Bottom of the lowest band, from local energies, in a simple cubic lattice with space group Pm3̄n

A particle in the infinite continuum has H = −∇² + V, where

V = C₁ + 0.5 C₂
C₁ = cos(x + y) + cos(x − y) + cyclic
C₂ = cos 3x cos 2y − cos 3x cos 2z + cyclic

Lengths are in units of a/2π and energies of (2πħ/a)²/2m, for a cube of side a. Reciprocal vectors G = (h, j, l) have integer entries, and |G|² = h² + j² + l². Bound the least energy E₀, which is measured from V's mean. “+ cyclic” adds the two images, under x → y → z → x, of all the terms before it in its sum.

Bounds are rounded outwards (lower ones down, upper ones up). Percentages come from the printed numbers.

Term by term V ≥ −(1×6 + 0.5×6) = −9, and subdividing the cell proves V ≥ v = −4.01. To improve on E₀ ≥ −4.01, write H = (∇ + ∇S)†·(∇ + ∇S) + ε, with S real and periodic. Here ε = V + ∇²S − |∇S|² is the local energy of exp(−S). The first term is nonnegative and annihilates exp(−S), so min ε ≤ E₀ ≤ max ε (Barta).

Build S from C₁ and C₂. Each symmetrized wave C below has −∇²C = tC, so its coefficient in ∇Cᵢ·∇Cⱼ is that in CᵢCⱼ times (tᵢ + tⱼ − t)/2.

wave | t | size at most
C₁ | 2 | 6
C₂ | 13 | 6
C₃ = cos 2x + cos 2y + cos 2z | 4 | 3
C₄ = cos 2x cos y − cos 2x cos z + cyclic | 5 | 6
C₅ = cos 2x cos y cos z + cyclic | 6 | 3
C₆ = cos(2x + 2y) + cos(2x − 2y) + cyclic | 8 | 6
C₇ = cos 3x cos 2y cos z + cos 3x cos y cos 2z + cyclic | 14 | 6
C₈ = cos 4x + cos 4y + cos 4z | 16 | 3
C₉ = cos 4x cos y − cos 4x cos z + cyclic | 17 | 6
C₁₀ = cos(3x + 3y) + cos(3x − 3y) + cyclic | 18 | 6
C₁₁ = cos 4x cos 2y cos z − cos 4x cos y cos 2z + cyclic | 21 | 6
C₁₂ = cos 4x cos 3y − cos 4x cos 3z + cyclic | 25 | 6
C₁₃ = cos 5x cos y + cos 5x cos z + cyclic | 26 | 6
C₁₄ = cos 4x cos 3y cos 3z + cyclic | 34 | 3
C₁₅ = cos 6x + cos 6y + cos 6z | 36 | 3
C₁₆ = cos 5x cos 3y cos 2z + cos 5x cos 2y cos 3z + cyclic | 38 | 6
C₁₇ = cos 6x cos 2y cos 2z + cyclic | 44 | 3
C₁₈ = cos(5x + 5y) + cos(5x − 5y) + cyclic | 50 | 6
C₁₉ = cos 6x cos 4y + cos 6x cos 4z + cyclic | 52 | 6

C₁² = 3 + 2 C₁ + 2 C₃ + 4 C₅ + (1/2) C₆, so |∇C₁|² = 6 + 2 C₁ − 4 C₅ − C₆
C₁C₂ = (1/2) C₄ − (1/2) C₂ + (1/2) C₉ + C₁₁ + (1/2) C₁₂, so ∇C₁·∇C₂ = (5/2) C₄ − (1/2) C₂ − (1/2) C₉ − 3 C₁₁ − (5/2) C₁₂
C₂² = 3/2 − (1/4) C₁ − (1/2) C₆ + C₇ + (1/2) C₈ − (1/2) C₁₀ − (1/2) C₁₃ − C₁₄ + (1/2) C₁₅ + C₁₆ − C₁₇ − (1/4) C₁₈ + (1/4) C₁₉, so |∇C₂|² = 39/2 − 3 C₁ − (9/2) C₆ + 6 C₇ + (5/2) C₈ − 2 C₁₀ + 4 C₁₄ − (5/2) C₁₅ − 6 C₁₆ + 9 C₁₇ + 3 C₁₈ − (13/4) C₁₉

For S = s₁C₁ + s₂C₂, ε has mean −6 s₁² − 19.5 s₂², and its terms include C₁ times 1 − 2 s₁ − 2 s₁² + 3 s₂² and C₂ times 0.5 − 13 s₂ + s₁s₂.

The coefficients 0.5 and 1/26 would make ∇²S cancel V. Tuned for a term-by-term estimate, S = 0.32 C₁ + 0.039 C₂ gives
ε = −0.6440595 + 0.159763 C₁ + 0.00548 C₂ − 0.0624 C₄ + 0.4096 C₅ + 0.1092445 C₆ − 0.009126 C₇ − 0.0038025 C₈ + 0.01248 C₉ + 0.003042 C₁₀ + 0.07488 C₁₁ + 0.0624 C₁₂ − 0.006084 C₁₄ + 0.0038025 C₁₅ + 0.009126 C₁₆ − 0.013689 C₁₇ − 0.004563 C₁₈ + 0.00494325 C₁₉.
The waves add up to at most 4.4157 in size, so E₀ ≥ −5.060, which is no better than v.

Tuned for the true minimum, S = 0.3 C₁ + 0.033 C₂ gives
ε = −0.5612355 + 0.223267 C₁ + 0.0809 C₂ − 0.0495 C₄ + 0.36 C₅ + 0.0949005 C₆ − 0.006534 C₇ − 0.0027225 C₈ + 0.0099 C₉ + 0.002178 C₁₀ + 0.0594 C₁₁ + 0.0495 C₁₂ − 0.004356 C₁₄ + 0.0027225 C₁₅ + 0.006534 C₁₆ − 0.009801 C₁₇ − 0.003267 C₁₈ + 0.00353925 C₁₉.
Subdivision proves −1.208 ≤ ε ≤ 2.41 everywhere.

Since min ε is concave in S, it can be maximized numerically, and then proved by subdivision. The listed waves join S in order of their terms' sizes in the last ε above. The shortfall is measured from the upper end of −0.7659 ≤ E₀ ≤ −0.7658, which Ritz's method and a Schur complement give in 601 fully symmetric functions (the ground state is positive, so it has that symmetry).

waves in S | rounded coefficients of C₁, C₂ | E₀ ≥ | relative shortfall | time
C₁ and C₂ | 0.30, 0.033 | −1.206 | 57% | 0.9 s
+ C₅, C₆ | 0.33, 0.035 | −1.101 | 44% | 3.8 s
+ C₄, C₁₁, C₁₂ | 0.32, 0.037 | −0.884 | 15% | 0.7 s
+ C₇, C₉, C₁₆, C₁₇, C₁₉ | 0.33, 0.038 | −0.866 | 13% | 1.3 s
+ C₃, C₈, C₁₀, C₁₃, C₁₄, C₁₅, C₁₈ | 0.34, 0.037 | −0.806 | 5.2% | 1.5 s

The dual of the first row minimizes the energy over densities subject only to the uncertainty relation ⟨−∇²⟩ ≥ ⟨C₁⟩²/⟨6 + 2 C₁ − 4 C₅ − C₆⟩ and those for other mixtures of C₁ and C₂. These means are uncertified:

mean of | relaxed density | ground state
C₁ | −1.4 | −1.1
C₂ | −0.89 | −0.15
−∇² | 0.60 | 0.41

Second-order perturbation theory gives −1²×3/2 − 0.5²×(3/2)/13 ≈ −1.5288, which is provably too low, by about 99.6% of |E₀|.